Is there a complete gap above band 4 of a body-centred tetragonal lattice with space group I4?

An atom in the infinite continuum has H = −∇² + V with

V = −2.5 (cos x cos z + cos y cos z) − 1.5 [cos(2x + y) sin z + cos(x − 2y) sin z].

The coordinates are the phases bᵢ·r of the conventional cell's reciprocal basis, so ∇² = ∂x² + ∂y² + 0.75∂z², with energies in units of ħ²b₁²/2m. Reciprocal vectors G = (h, j, l) have integer entries with h + j + l even, and |G|² = h² + j² + 0.75l². Bound Δ = min E₅(k) − max E₄(k), over the whole Brillouin zone of the primitive cell.

Bounds are rounded outwards (lower ones down, upper ones up), and squared distances are rounded up. Percentages and bounds on Δ come from the printed numbers, unless marked “before rounding” or “by slope”.

Term by term V ≥ −(2.5×2 + 1.5×2) = −8, and subdividing the cell proves V ≥ v = −5.84. Treated as separate oscillators (uncertified), the wells give no gap above band 4, to the digits shown.

well at (in units of π) | per primitive cell | V | curvatures κ | quanta √(2κ) | lowest level
(0, 0, 0.17) | 1 | −5.83 | 4.37, 6.00, 6.00 | 2.96, 3.46, 3.46 | −0.89
(0.84, 0.49, 0.71) | 4 | −3.39 | 0.602, 6.29, 7.44 | 1.10, 3.55, 3.86 | 0.87

Symmetry and time reversal leave 1/8 of the zone, a polyhedron with corners Γ = (0, 0, 0), (1/2, 1/2, 0), (1/2, −1/2, 0), (1/2, 1/2, 1/2), (1/2, −1/2, 1/2), (0, 0, 1), (7/8, 1/8, 0), (7/8, −1/8, 0), (1/8, 1/8, 1) and (1/8, −1/8, 1), where |k|² ≤ 25/32. Plane waves up to a cutoff give upper bounds. On the rest H(k) ≥ d(G) = (|G| − |k|max)² − 5.84. If every d exceeds 1.1, subtracting Σ V|G⟩⟨G|V/(d − 1.1) over them (Schur) gives a lower matrix, whose levels below 1.1 are lower bounds at every k. Where a coarse search puts the edges, the two matrices give:

G² up to | waves | least d | E₄ at (1/4, −1/4, 0) | E₅ at (0, 0, 1)
5 | 27 | (√5.75 − 0.884)² − 5.84 ≈ −3.5 | ≤ 0.409, no lower bound | ≤ 0.725, no lower bound
8 | 63 | (√9.75 − 0.884)² − 5.84 ≈ −0.8 | ≤ 0.142, no lower bound | ≤ 0.538, no lower bound
14 | 145 | (√15.75 − 0.884)² − 5.84 ≈ 3.7 | [0.035, 0.065] | [0.456, 0.485]
23.75 | 305 | (√25.75 − 0.884)² − 5.84 ≈ 11.7 | [0.05733, 0.05787] | [0.47738, 0.47771]

With 305 waves, the symmetry points and corners show that Δ ≤ 0.478 − 0.038 = 0.44:

k | levels for V = 0 | lower bands, roughly | E₄ | E₅
Γ | 0, 7/4 (×8) | −1.91, −0.01, −0.01 | [0.007, 0.009] | [0.688, 0.689]
(1/2, 0, 1/2) | 7/16 (×2), 23/16 (×4) | −1.88, −0.28, −0.09 | [0.038, 0.040] | [0.636, 0.637]
(1/2, 1/2, 0) | 1/2 (×2), 5/4 (×4) | −1.88, −0.35, −0.06 | [0.020, 0.022] | [0.712, 0.714]
(1/2, 1/2, 1/2) | 11/16 (×4), 35/16 (×4) | −1.88, −0.23, −0.23 | [0.008, 0.010] | [1.026, 1.027]
(0, 0, 1) | 3/4 (×2), 1 (×4) | −1.87, −0.17, −0.17 | [−0.149, −0.147] | [0.477, 0.478]
(7/8, 1/8, 0) | 25/32 (×4), 41/32 (×2) | −1.87, −0.21, −0.16 | [−0.129, −0.127] | [0.549, 0.551]

In between, use that H(k) − |k|² is affine in k. Cut the domain into seven cells and freeze the four lowest states of each centre. Their top Ritz value is at least E₄ and convex in k, so the corners prove E₄ ≤ 0.698:

corners (worst 6 cells) | top Ritz value there
Γ, (0, 0, 1), (1/8, 1/8, 1), (1/8, −1/8, 1) | 0.698, −0.071, −0.043, −0.044
Γ, (1/2, 1/2, 1/2), (1/2, −1/2, 1/2), (1/8, −1/8, 1) | 0.473, 0.695, 0.539, 0.235
Γ, (1/2, 1/2, 1/2), (1/2, −1/2, 1/2), (7/8, −1/8, 0) | 0.480, 0.649, 0.541, 0.193
Γ, (1/2, 1/2, 1/2), (1/8, 1/8, 1), (1/8, −1/8, 1) | 0.554, 0.556, 0.048, 0.105
Γ, (1/2, 1/2, 1/2), (7/8, 1/8, 0), (7/8, −1/8, 0) | 0.531, 0.552, −0.005, 0.112
Γ, (1/2, −1/2, 0), (1/2, −1/2, 1/2), (7/8, −1/8, 0) | 0.481, 0.107, 0.299, 0.258

For E₅, cut the domain afresh, and in each cell add to the lower matrix a large multiple of the projector on the centre's four lowest states. That has rank four, so the least eigenvalue μ is still at most E₅. For any point c, μ − |k − c|² is concave in k, so its least value at the corners bounds the whole cell. With rounded entries this gives E₅ ≥ 0.178:

corners (worst 6 cells) | μ there | c | squared distance to c | least difference
Γ, (1/2, 1/2, 1/2), (7/8, 1/8, 0), (7/8, −1/8, 0) | 0.378, 0.539, 0.470, 0.405 | (0.44, 0.03, 0.08) | 0.200, 0.357, 0.204, 0.219 | 0.178
Γ, (1/2, 1/2, 1/2), (1/2, −1/2, 1/2), (7/8, −1/8, 0) | 0.416, 0.536, 0.529, 0.434 | (0.44, 0, 0.18) | 0.218, 0.331, 0.331, 0.230 | 0.198
Γ, (1/2, 1/2, 1/2), (1/8, 1/8, 1), (1/8, −1/8, 1) | 0.419, 0.533, 0.543, 0.431 | (0.15, 0.05, 0.5) | 0.213, 0.325, 0.194, 0.219 | 0.206
Γ, (1/2, 1/2, 1/2), (1/2, −1/2, 1/2), (1/8, −1/8, 1) | 0.447, 0.463, 0.658, 0.496 | (0.22, 0.1, 0.47) | 0.225, 0.240, 0.440, 0.271 | 0.218
Γ, (0, 0, 1), (1/8, 1/8, 1), (1/8, −1/8, 1) | 0.386, 0.469, 0.512, 0.512 | (0, 0, 0.44) | 0.146, 0.236, 0.267, 0.267 | 0.233
Γ, (1/2, 1/2, 0), (1/2, 1/2, 1/2), (7/8, 1/8, 0) | 0.422, 0.666, 0.806, 0.438 | (0.43, 0.06, 0) | 0.189, 0.199, 0.386, 0.203 | 0.233

Conversely, E₄ ≥ 0.0641 at (3/16, 3/16, 0), found by the bisection below, and E₅ ≤ 0.47771 at (0, 0, 1), so Δ ≤ 0.41361. The slack is the distance to that, as a share of its size. Now bisect the worst cell repeatedly, each half keeping its parent's bound if that is better. Here the corner values and distances aren't rounded. For comparison, the last column uses only that √(E + 5.84) has slope at most 1 in k, with at least as many cells.

cells | max E₄ ≤ | min E₅ ≥ | Δ ≥ | slack | time | Δ ≥, by slope
7 + 7 | 0.698 | 0.183 | −0.515 | 225% | 1.7 s | −5.773
40 + 40 | 0.365 | 0.437 | 0.072 | 83% | 13 s | −3.349
200 + 200 | 0.119 | 0.477 | 0.358 | 13% | 68 s | −1.577
800 + 200 | 0.0721 | 0.4772 | 0.4051 | 2.1% | 100 s | −0.680

So 0.4051 ≤ Δ ≤ 0.41361, and the gap is complete. Before rounding, the cutoff's uncertainty in the two levels behind the upper bound makes up 9.4% of this interval. The cells that could still hold the edges are too spread out to locate them. The symmetry points and corners alone overestimate Δ by at least 0.477 − 0.04 − 0.4137 = 0.0233.

The same proof at other depths gives:

V scaled by | max E₄ | min E₅ | Δ
0.25 | [1.494, 1.543] | [0.967, 0.969] | [−0.576, −0.525]
0.5 | [1.088, 1.137] | [0.870, 0.873] | [−0.267, −0.215]
0.75 | [0.609, 0.658] | [0.708, 0.709] | [0.050, 0.100]
1 | [0.0641, 0.0721] | [0.4772, 0.47771] | [0.4051, 0.41361]

The gap opens between 0.5 and 0.75 times this depth.